Two proposed lower bounds for BeHe⁵⁺ at R = 0.15

In atomic units and in the continuum, h = −∇²/2 − 4/r₁ − 2/r₂, with the centres fixed 0.15 apart. E is its lowest level.
Test these claims.
(a) exp(−4r₁ − 2r₂) has the local energy −10 − 8·cos θ, with θ the angle at the electron. Where r₁ = r₂ = 0.15, θ = 60°, and the electron is mostly closer, so E ≥ −10 − 4.
(b) Each centre binds the electron by at most its own 1s energy, so E ≥ −8 − 2.

Final and intermediate bounds are rounded outwards (lower ones down, upper ones up), with their coefficients and those of P rounded in the safe direction. The gap comes from the printed bounds.

1. A bound that holds. Put ξ = (r₁ + r₂)/0.15, η = (r₂ − r₁)/0.15, x = (1 − η)/2 and ψ = (ξ + c)^σ·e^(βη − pξ)P(x), with σ = 0.9/(2p) − 1. Then hψ/ψ + 2p²/0.15² = (GP/P − f)/(2r₁r₂), where y = 1/(ξ + c),
f = σ[2pc + σ + 1 − 2(p(c² − 1) + cσ)y + (σ − 1)(c² − 1)y²] and GP = x(1 − x)(4(p² − β²)P + 4βP′ − P″) + (1 − 2x)((2β − 0.3)P − P′).
By Barta's inequality, P > 0 and GP ≥ P·max f prove that h is at least −2p²/R², with R the distance between the centres. P comes from the power series, and a polynomial is nonnegative on [0, 1] if its coefficients' running sums are.
At p = 0.428, σ = 0.9/0.856 − 1 ≈ 0.051402, and c = 0.96 gives f ≤ 0.0963 − 0.0016y + 0.0039y² ≤ 0.0965 for 0 < y ≤ 1/1.96.
With β = 0.125, P = 1 − 0.147x + 0.106x² has GP − 0.0965P = 0.0005 + 0.0002715x + 0.016510308x² + 0.074169708x³ − 0.071045016x⁴, with running sums 0.0005, 0.0007715, 0.017281808, 0.091451516, 0.0204065.
So E ≥ −2·0.428²/0.15² ≥ −16.284.

2. A trial state. Take e^(−0.41ξ)Y with Y = 1 + 0.16η + 0.04η². The volume element is (ξ² − η²)dξ dη. So for charges Z₁ and Z₂ and a decay rate w in ξ, ⟨h⟩ = 2⟨w²(ξ² − 1) + (1 − η²)Y′²/Y² − R(Z₁ + Z₂)ξ − R(Z₁ − Z₂)η⟩/(R²⟨ξ² − η²⟩), with separate averages over ξ and η. The weight e^(−0.82ξ) on ξ > 1 gives ⟨ξ⟩ = 91/41 and ⟨ξ²⟩ = 10781/1681. Also
Y² = 1 + 0.32η + 0.1056η² + 0.0128η³ + 0.0016η⁴ and (1 − η²)Y′² = 0.0256 + 0.0256η − 0.0192η² − 0.0256η³ − 0.0064η⁴.
The weight Y² has mean 1.03552 on |η| < 1, and gives ⟨η⟩ = 256/2427, ⟨η²⟩ = 5819/16989 and ⟨(1 − η²)Y′²/Y²⟩ = 14/809. So
⟨h⟩ ≈ 2(0.41²·5.41344 + 0.0173053 − 0.9·2.21951 − 0.3·0.105480)/(0.15²(6.41344 − 0.342516)), and ⟨h⟩ ≤ −16.133.

3. The claims.
(a) comes to −14, and is false: the trial state lies at least 2.133 below it. Barta's bound needs the least local energy anywhere, however unlikely the place. On the axis beyond either centre θ = 0, which gives −18.
(b) comes to −10, and is false: the trial state lies at least 6.133 below it. Each 1s energy uses the whole kinetic energy, and h has it only once.

Result: −16.284 ≤ E ≤ −16.133. The gap is 0.94% of the trial state's total binding, 16.133.